N-representability conditions along a potential curve: starting from two N–H σ bonds and one lone pair of the molecule [NH2][GeH]([NH2])[F] with its N3–H8 and N3–H9 bonds stretched to 1.15 Å

We compare three geometries.
A. The molecule FGeH₅N₂ (SMILES [NH2][GeH]([NH2])[F], with its heavy atoms numbered from the left), with its N3–H8 and N3–H9 bonds stretched from 1.01 to 1.15 Å.
B. The molecule FGeH₅N₂, with its N3–H8 and N3–H9 bonds stretched from 1.01 to 1.65 Å.
C. The molecule FGeH₅N₂, with its N3–H8 and N3–H9 bonds stretched from 1.01 to 1.95 Å.

We keep 6 electrons in 5 atom-centred combinations of RHF/def2-SVP orbitals, and freeze the other 54. They are 1 = sp(N3→H8), 2 = s(H8), 3 = sp(N3→H9), 4 = s(H9), 5 = sp(N3). At B, 1 = p(N3→H8) and 3 = p(N3→H9). At C, 1 = p(N3→H8) and 3 = p(N3→H9).

H = Σ h_pq E_pq + ½ Σ (pq|rs)(E_pq E_rs − δ_qr E_ps), where E_pq = a_p†a_q + b_p†b_q, and a and b annihilate up and down electrons. Our bounds are for this finite model, defined by these rounded integrals, with h_pq = h_qp, (pq|rs) = (qp|rs) = (rs|pq) and all others zero. Repulsion integrals under 8 were replaced by their mean field. All energies are in millihartree. H leaves out the nuclear repulsion and the frozen electrons' energy, which change with the geometry, so only the gaps can be compared between geometries. Each integral is given at A/B/C.
h11 = −3418/−2971/−2825, h22 = −2271/−1880/−1709, h33 = −3414/−2964/−2819, h44 = −2265/−1872/−1705, h55 = −3063/−2992/−2985, h12 = −303/−72/−18, h13 = −136/−15/−7, h14 = −68/1/5, h15 = −116/−110/−74, h23 = −70/−3/−1, h24 = −44/−8/−1, h25 = −62/−31/−18, h34 = −303/−72/−8, h35 = −114/−107/−73, h45 = −60/−29/−16
(11|11) = 881/734/689, (11|22) = 484/352/299, (11|33) = 715/637/610, (11|44) = 374/294/259, (11|55) = 624/609/609, (22|22) = 764/676/637, (22|33) = 374/294/259, (22|44) = 256/193/167, (22|55) = 356/289/260, (33|33) = 880/731/685, (33|44) = 484/351/299, (33|55) = 623/607/607, (44|44) = 766/678/639, (44|55) = 356/289/260, (55|55) = 657/721/747
(12|12) = 15/9/8, (13|13) = 68/45/37, (15|15) = 55/61/70, (34|34) = 15/9/0, (35|35) = 55/61/69
(11|12) = 0/−24/−25, (11|13) = 30/0/0, (11|14) = 17/0/0, (11|15) = 34/36/26, (11|34) = −26/−25/−22, (11|45) = 11/0/0, (22|12) = 20/−9/−17, (22|13) = 20/0/0, (22|14) = 12/0/0, (22|15) = 22/32/31, (22|23) = −13/0/0, (22|25) = −15/0/0, (22|35) = −9/0/0, (33|12) = −26/−25/−23, (33|13) = 30/0/0, (33|23) = 18/0/0, (33|25) = 11/0/0, (33|34) = 0/−23/−24, (33|35) = 32/35/25, (44|13) = 20/0/0, (44|14) = −13/0/0, (44|15) = −9/0/0, (44|23) = 12/0/0, (44|34) = 21/−8/−17, (44|35) = 21/31/30, (44|45) = −16/0/0, (55|12) = −17/−23/−23, (55|13) = −9/−12/−11, (55|14) = 12/0/0, (55|15) = 30/16/0, (55|23) = 12/0/0, (55|25) = 13/0/0, (55|34) = −16/−22/−23, (55|35) = 28/15/0, (55|45) = 13/0/0
(13|15) = 0/9/0, (13|35) = 0/9/0

We want one set of conditions that bounds the energy E of the lowest singlet well at all three geometries. Which are needed where? The variational 2-RDM (two-electron reduced density matrix) lower bound, or bootstrap, is a semidefinite program. Its unknowns are the one- and two-body moments (expectation values), and it minimizes ⟨H⟩ under conditions that the true state meets. The moments that it finds, the minimizer, need not be those of any state. They can be taken real, and averaged over spin rotations. We start with the sum rules ⟨N⟩ = 6, ⟨E_pq N⟩ = 6⟨E_pq⟩ and ⟨S²⟩ = 0, and with ⟨O†O⟩ ≥ 0 for every O that removes two electrons (the P condition), adds two (Q) or moves one (G). At each step we try further conditions, going on to larger ones, up to a limit, if none gains much. We shortlist them by their results, and from that list keep the cheapest that lowers the largest gap at least three quarters as much as the best.

For orbital 1, say, α1 = a1†a1, β1 = b1†b1, α1′ = 1 − α1, n1 = E11, m1 = 2 − n1, q1 = n1 − 1, S1 is its spin, and s1 projects on single occupation. Numbers are computed in floating point unless they are called proved. Proved bounds are rounded outwards. Unproved energies and gains can be off by 1 in their last digit, as we round them so that they add up. Working uses the printed numbers, an expectation value given without working uses the unrounded moments, and a 0 may be a small number rounded.

The upper bounds come from trial states. Their main configurations are given as the number of electrons in each orbital, with their weights rounded down.
At A, the lowest singlet eigenvector is at −11512.039, with 11112 34.0%, 11202 18.3%, 20112 18.0%, 20202 7.9%, 02112 6.1%, 11022 6.0%.
At B, the lowest singlet eigenvector is at −9762.216, with 11112 51.4%, 11202 14.0%, 20112 13.8%, 02112 5.8%, 11022 5.5%, 20202 2.8%.
At C, the lowest singlet eigenvector is at −9263.872, with 11112 66.2%, 20112 9.9%, 11202 8.9%, 02112 5.1%, 11022 4.4%, 02202 1.3%.

Step 1. P, Q and G leave gaps of 1.625, 3.658 and 5.199.

We look at A. We show a few of the moments, rounded, in units of 10⁻⁴. We mostly pick ones that differ a lot from the trial state's, or that a test below depends on.
moment | meaning | trial state | minimizer
S1·S3 | spin correlation of sp(N3→H8) and sp(N3→H9) | 135 | 191
S1·S4 | spin correlation of sp(N3→H8) and s(H9) | −144 | −191
S2·S3 | spin correlation of s(H8) and sp(N3→H9) | −144 | −191
S2·S4 | spin correlation of s(H8) and s(H9) | 133 | 185
S3·S4 | spin correlation of sp(N3→H9) and s(H9) | −4365 | −4394
E15² | a pair from sp(N3) to sp(N3→H8) | −95 | −131
E35² | a pair from sp(N3) to sp(N3→H9) | −94 | −130
Against the trial state, the minimizer changes the terms of H that move no electrons by −2.74. Among the others, it saves most on moving a pair from sp(N3) to sp(N3→H8) (−0.20), then a pair from sp(N3) to sp(N3→H9) (−0.20), then an electron from sp(N3) to sp(N3→H9) (−0.07).

To find the numbered tests, we scan thousands of simple inequalities at the minimizer, and pick a few that it breaks, favouring short ones with a large estimated gain.

Erdahl's T2 condition is ⟨O†O + OO†⟩ ≥ 0 for any sum O of products of a creator followed by two annihilators. The three-body terms cancel.
(1) This tests the spins and occupations of sp(N3→H8), sp(N3→H9) and s(H9) with the T2 operators u = b3†a3a4, v = b2†a1a2 and w = b1†a1a4, writing (u,v) for ⟨u†v + vu†⟩.
(u,u) = ⟨α3β3′α4 + α3′β3α4′⟩ = ⟨β3 − α3β3 + α3α4 − β3α4⟩ = 5983 − 3052 + 6 − 2936 = 1
(v,v) = ⟨α1α2β2′ + α1′α2′β2⟩ = ⟨β2 + α1α2 − α1β2 − α2β2⟩ = 4056 + 7 − 2941 − 1118 = 4
(w,w) = ⟨α1β1′α4 + α1′β1α4′⟩ = ⟨β1 − α1β1 + α1α4 − β1α4⟩ = 5949 − 3013 + 2417 − 2544 = 2809
(u,v) = 0
(u,w) = ⟨−a1†b3†b1a3⟩ = 127
(v,w) = ⟨−a4†b2†b1a2⟩ = 53
For O = 20u + 6v − w, (O,O) = 400(1) + 36(4) + 2809 + 240(0) − 40(127) − 12(53) = −2363, which is impossible. The trial state gives 1365. Mixing in 2363/3728 ≈ 63% of the trial state would repair it, so alone it can close at most that much of the gap.

We look at B.
moment | meaning | trial state | minimizer
S1·S3 | spin correlation of p(N3→H8) and p(N3→H9) | 345 | 497
S2·S4 | spin correlation of s(H8) and s(H9) | 319 | 457
E15² | a pair from sp(N3) to p(N3→H8) | −115 | −191
E35² | a pair from sp(N3) to p(N3→H9) | −106 | −178
E42E13 | electrons from s(H8) to s(H9) and from p(N3→H9) to p(N3→H8) | −3966 | −4126
Against the trial state, the minimizer changes the terms of H that move no electrons by −4.95. Among the others, it saves most on moving a pair from sp(N3) to p(N3→H8) (−0.46), then a pair from sp(N3) to p(N3→H9) (−0.44), then a pair from p(N3→H8) to p(N3→H9) (−0.21).

(2) This tests the amplitude for moving two electrons from s(H8) and p(N3→H9) to p(N3→H8) and s(H9) with the T2 operators u = b3†a3a4, v = b1†a1a4 and w = b1†a2a3.
(u,u) = ⟨α3β3′α4 + α3′β3α4′⟩ = ⟨β3 − α3β3 + α3α4 − β3α4⟩ = 5570 − 1988 + 31 − 3608 = 5
(v,v) = ⟨α1β1′α4 + α1′β1α4′⟩ = ⟨β1 − α1β1 + α1α4 − β1α4⟩ = 5515 − 1933 + 2379 − 2715 = 3246
(w,w) = ⟨β1′α2α3 + β1α2′α3′⟩ = ⟨β1 − β1α2 − β1α3 + α2α3⟩ = 5515 − 3599 − 2801 + 2428 = 1543
(u,v) = ⟨−a1†b3†b1a3⟩ = 331
(u,w) = ⟨a4†b1†b3a2⟩ = 124
(v,w) = ⟨a1†a4†a3a2⟩ = 2188
For O = 3u − v + w, (O,O) = 9(5) + 3246 + 1543 − 6(331) + 6(124) − 2(2188) = −784, which is impossible. The trial state gives 191. So alone it can close at most 784/975 ≈ 80% of the gap.

We look at C.
moment | meaning | trial state | minimizer
S1·S3 | spin correlation of p(N3→H8) and p(N3→H9) | 660 | 893
S2·S4 | spin correlation of s(H8) and s(H9) | 608 | 804
S3·S4 | spin correlation of p(N3→H9) and s(H9) | −6009 | −6111
E15² | a pair from sp(N3) to p(N3→H8) | −115 | −186
E42E13 | electrons from s(H8) to s(H9) and from p(N3→H9) to p(N3→H8) | −2926 | −3304
Against the trial state, the minimizer changes the terms of H that move no electrons by −4.93. Among the others, it saves most on moving a pair from sp(N3) to p(N3→H8) (−0.50), then a pair from sp(N3) to p(N3→H9) (−0.46), then a pair from p(N3→H8) to p(N3→H9) (−0.29).

(3) W = 5 S3·S4 − 3 S1·S3 vanishes unless p(N3→H9) has an unpaired electron. If only orbital 4 has one too, W ≥ −15/4, and if only 1 has, W ≥ −¾. If both have, W is ½ in the quartet and −4 or 3 in the doublets. So W ≥ −4 s3.
⟨4 s3 + 5 S3·S4 − 3 S1·S3⟩ = 4(8155) + 5(−6111) − 3(893) = −614, which is impossible. The trial state gives 661.

(4) This tests the amplitude for moving two electrons from s(H8) and p(N3→H9) to p(N3→H8) and s(H9) with the T2 operators u = b1†a1a2, v = b3†a1a4 and w = b3†a2a3.
(u,u) = ⟨α1β1′α2 + α1′β1α2′⟩ = ⟨β1 − α1β1 + α1α2 − β1α2⟩ = 5272 − 1275 + 41 − 4031 = 7
(v,v) = ⟨α1β3′α4 + α1′β3α4′⟩ = ⟨β3 − α1β3 + α1α4 − β3α4⟩ = 5288 − 2403 + 2259 − 4128 = 1016
(w,w) = ⟨α2α3β3′ + α2′α3′β3⟩ = ⟨β3 + α2α3 − α2β3 − α3β3⟩ = 5288 + 2264 − 2862 − 1210 = 3480
(u,v) = ⟨−a4†b1†b3a2⟩ = −128
(u,w) = ⟨a1†b3†b1a3⟩ = −595
(v,w) = ⟨a1†a4†a3a2⟩ = 1780
For O = 8u − 4v + 3w, (O,O) = 64(7) + 16(1016) + 9(3480) − 64(−128) + 48(−595) − 24(1780) = −15064, which is impossible. The trial state gives 1896.

T1 is like T2, but for products of three annihilators. Braces limit O to some orbitals. Three sets in braces give the orbitals for each of O's three factors. Doublet or quartet limits O to that spin. We can ask that a few orbitals have a positive reduced density matrix, with only the electron numbers and spins that the other orbitals can complete. Its higher moments are new unknowns, shared with any other condition on those orbitals.
A condition's cost is its number of Lagrange multipliers: one for an equation or inequality, and r(r + 1)/2 for each spin block with r rows, which makes 1000 for P, Q and G. Its gain is the rise in the bound when we add it and solve again.
To search for good orbitals for a type of condition, we estimate the gains of many choices at one geometry, solve with up to three of the most promising, and list the best at that geometry. Other candidates may just take the orbitals of a numbered test. In all we solve with 17 conditions, and list 11.
condition | cost | gain at A | gain at B | gain at C | largest gap
(1) alone | 1 | 0.122 | 0.340 | 0.307 | 4.892
(2) alone | 1 | 0.246 | 0.839 | 1.717 | 3.482
(4) alone | 1 | 0.000 | 0.841 | 1.759 | 3.440
T1 on {1,2,3} | 37 | 0.082 | 0.608 | 1.148 | 4.051
T1 on {1,3}{1,3}{2,4} | 39 | 0.349 | 0.958 | 1.841 | 3.358
quartet T2 on {1,2,3} | 45 | 0.209 | 0.982 | 1.572 | 3.627
quartet T2 on {1,3,4} | 45 | 0.248 | 0.997 | 1.675 | 3.524
density matrix of {1,3,4} | 91 | 0.776 | 1.677 | 2.545 | 2.654
(1) for every choice of orbitals | 120 | 0.142 | 0.350 | 0.307 | 4.892
(4) for every choice of orbitals | 120 | 0.000 | 0.875 | 1.759 | 3.440
T1 on {2,4}{3,4}{1,2,3} | 130 | 0.700 | 1.573 | 2.660 | 2.539
We keep the density matrix of {1,3,4}, and the gaps become 0.849, 1.981 and 2.654.

Step 2. The largest gap is at C.
moment | meaning | trial state | minimizer
m5 | holes in sp(N3) | 32 | 82
q3q4 | excess electrons in p(N3→H9) times excess electrons in s(H9) | −1723 | −1747
S4·S5 | spin correlation of s(H9) and sp(N3) | −5 | −23
E35² | a pair from sp(N3) to p(N3→H9) | −96 | −176
E31E42 | electrons from p(N3→H8) to p(N3→H9) and from s(H8) to s(H9) | 8 | −88

(5) This tests the amplitude for moving two electrons from p(N3→H8) and s(H8) to p(N3→H9) and s(H9) with the T1 operators u = a3a4b4, v = a1a2b4 and w = a4a5b5.
(u,u) = ⟨α3α4β4 + α3′α4′β4′⟩ = ⟨1 − α3 − α4 − β4 + α3α4 + α3β4 + α4β4⟩ = 17
(v,v) = ⟨α1α2β4 + α1′α2′β4′⟩ = ⟨1 − α1 − α2 − β4 + α1α2 + α1β4 + α2β4⟩ = 119
(w,w) = ⟨α4α5β5 + α4′α5′β5′⟩ = ⟨α4 − α4α5′ − α4β5′ + α5′β5′⟩ = 4705
(u,v) = ⟨a3†a4†a2a1⟩ = −46
(u,w) = ⟨−a3†b4†b5a5⟩ = −205
(v,w) = 0
For O = 20u + 7v + w, (O,O) = 400(17) + 49(119) + 4705 + 280(−46) + 40(−205) + 14(0) = −3744, which is impossible. The trial state gives 5917.

We solve with 14 conditions, and list 6.
condition | cost | gain at A | gain at B | gain at C | largest gap
(5) with any coefficients | 6 | 0.000 | 0.000 | 0.015 | 2.639
T1 on {1,2,5} | 37 | 0.026 | 0.003 | 0.008 | 2.646
quartet T2 on {1,2,3} | 45 | 0.027 | 0.063 | 0.085 | 2.569
doublet T1 on {1,2}{1,3,4}{1,3,4} | 120 | 0.081 | 0.387 | 0.828 | 1.826
doublet T1 on {2,4}{3,4}{1,2,3} | 120 | 0.137 | 0.288 | 0.698 | 1.956
T1 on {1,2}{1,3,4}{1,3,4} | 130 | 0.081 | 0.387 | 0.828 | 1.826
We keep doublet T1 on {1,2}{1,3,4}{1,3,4}, and the gaps become 0.768, 1.594 and 1.826.

Step 3. The largest gap is at C.
moment | meaning | trial state | minimizer
m5 | holes in sp(N3) | 32 | 94
q3q4 | excess electrons in p(N3→H9) times excess electrons in s(H9) | −1723 | −1741
S4·S5 | spin correlation of s(H9) and sp(N3) | −5 | −24
E15² | a pair from sp(N3) to p(N3→H8) | −115 | −212
E35E45 | electrons from sp(N3) to p(N3→H9) and from sp(N3) to s(H9) | 219 | 421

(6) This tests the amplitude for moving two electrons from sp(N3) to p(N3→H9) and s(H9) with the T1 operators u = a3a4b4, v = a1b3a4 and w = a4a5b5.
(u,u) = ⟨α3α4β4 + α3′α4′β4′⟩ = ⟨1 − α3 − α4 − β4 + α3α4 + α3β4 + α4β4⟩ = 12
(v,v) = ⟨α1β3α4 + α1′β3′α4′⟩ = ⟨1 − α1 − β3 − α4 + α1β3 + α1α4 + β3α4⟩ = 3558
(w,w) = ⟨α4α5β5 + α4′α5′β5′⟩ = ⟨α4 − α4α5′ − α4β5′ + α5′β5′⟩ = 4718
(u,v) = ⟨−a3†b4†b3a1⟩ = −176
(u,w) = ⟨−a3†b4†b5a5⟩ = −211
(v,w) = ⟨a1†b3†b5a5⟩ = 61
For O = 20u + v + w, (O,O) = 400(12) + 3558 + 4718 + 40(−176) + 40(−211) + 2(61) = −2282, which is impossible. The trial state gives 2287.

We solve with 20 conditions, and list 9.
condition | cost | gain at A | gain at B | gain at C | largest gap
(6) with any coefficients | 6 | 0.000 | 0.000 | 0.032 | 1.794
doublet T1 on {2}{2,3}{1,3,4} | 36 | 0.007 | 0.000 | 0.007 | 1.819
T1 on {3,4,5} | 37 | 0.022 | 0.011 | 0.041 | 1.785
quartet T2 on {1,2,3} | 45 | 0.024 | 0.034 | 0.022 | 1.804
T1 on {2}{1,5}{1,2,4,5} | 61 | 0.088 | 0.003 | 0.000 | 1.826
T1 on {1,4}{3,5}{4,5} | 88 | 0.003 | 0.032 | 0.094 | 1.732
density matrix of {1,2,4} | 91 | 0.294 | 0.438 | 0.554 | 1.272
T1 on {1,2,3,4} | 220 | 0.151 | 0.170 | 0.274 | 1.552
quartet T2 on {1,2,4,5}†{1,3,4}{2,3,4} | 300 | 0.349 | 0.414 | 0.349 | 1.477
We keep the density matrix of {1,2,4}, and the gaps become 0.474, 1.156 and 1.272.

Step 4. The largest gap is at C.
moment | meaning | trial state | minimizer
m5 | holes in sp(N3) | 32 | 89
S2·S5 | spin correlation of s(H8) and sp(N3) | −5 | −18
S4·S5 | spin correlation of s(H9) and sp(N3) | −5 | −17
E15² | a pair from sp(N3) to p(N3→H8) | −115 | −213
E35² | a pair from sp(N3) to p(N3→H9) | −96 | −157

We solve with 12 conditions, and list 6.
condition | cost | gain at A | gain at B | gain at C | largest gap
T2 on {3,4,5}†{2}{1,3} | 99 | 0.000 | 0.000 | 0.005 | 1.267
T1 on {2,4}{2,3,5}{3,4,5} | 181 | 0.011 | 0.056 | 0.082 | 1.190
T1 on {1,3,4,5} | 220 | 0.030 | 0.188 | 0.241 | 1.031
density matrices of {1,2,3}, {2,3,4} and {3,4,5} | 273 | 0.202 | 0.417 | 0.626 | 0.739
quartet T2 on {1,2,3,4} | 300 | 0.175 | 0.198 | 0.175 | 1.097
T2 on {2,4}†{1,3}{1,2,4} | 308 | 0.009 | 0.000 | 0.003 | 1.269
We keep the density matrices of {1,2,3}, {2,3,4} and {3,4,5}, and the gaps become 0.272, 0.739 and 0.646.

Step 5. The largest gap is at B.
moment | meaning | trial state | minimizer
m5 | holes in sp(N3) | 20 | 45
q1m5 | excess electrons in p(N3→H8) times holes in sp(N3) | 10 | 26
S2·S5 | spin correlation of s(H8) and sp(N3) | 0 | −6
E25 | an electron from sp(N3) to s(H8) | 125 | 168
E15² | a pair from sp(N3) to p(N3→H8) | −115 | −165

T2′ extends T2 by letting each of its two squares add its own single annihilators, on any of the same orbitals, to O.
We solve with 14 conditions, and list 8.
condition | cost | gain at A | gain at B | gain at C | largest gap
T1 on {1,2,3,4} | 220 | 0.034 | 0.016 | 0.011 | 0.723
T1 on {1,2,3,5} | 220 | 0.015 | 0.113 | 0.188 | 0.626
density matrices of {1,2,5}, {1,3,5} and {1,4,5} | 273 | 0.043 | 0.166 | 0.241 | 0.573
doublet T1 on {1,2,4}{1,2,4}{2,3,4,5} | 351 | 0.032 | 0.052 | 0.047 | 0.687
density matrices of {1,2,5}, {1,3,5}, {1,4,5} and {2,3,5} | 364 | 0.047 | 0.166 | 0.245 | 0.573
density matrix of {1,2,3,5} | 475 | 0.189 | 0.611 | 0.534 | 0.128
T2′ on {2,3,4,5}†{1,3}{1,4} | 819 | 0.020 | 0.092 | 0.037 | 0.647
all of T1 | 875 | 0.157 | 0.374 | 0.330 | 0.365
We keep the density matrix of {1,2,3,5}, and the gaps become 0.083, 0.128 and 0.112.

The non-parallelity error, the largest gap less the smallest, has gone from 3.574 to 0.045. For comparison, P, Q and G would leave 0.267, 0.763 and 0.996 with all of T1 at a cost of 875, or 0.016, 0.178 and 0.270 with all of T2′ at a cost of 10455.

For the conditions that we kept, the Lagrange multipliers write H as a constant plus terms with nonnegative expectation values (a sum-of-squares certificate, too long to print). Rounding them and the trial states, checking in exact arithmetic and rounding the result outwards proves −11512.122 ≤ E(A) ≤ −11512.038, −9762.345 ≤ E(B) ≤ −9762.215 and −9263.985 ≤ E(C) ≤ −9263.872.
Evaluating the certificate in the trial state shows where the remaining gap at B is, rounded so as to add up: 0.005 in Q, 0.019 in G, 0.010 in the density matrix of {1,3,4}, 0.005 in the density matrix of {1,2,4}, 0.068 in the density matrices of {1,2,3}, {2,3,4} and {3,4,5} and 0.021 in the density matrix of {1,2,3,5}. The other conditions have under 0.001 each.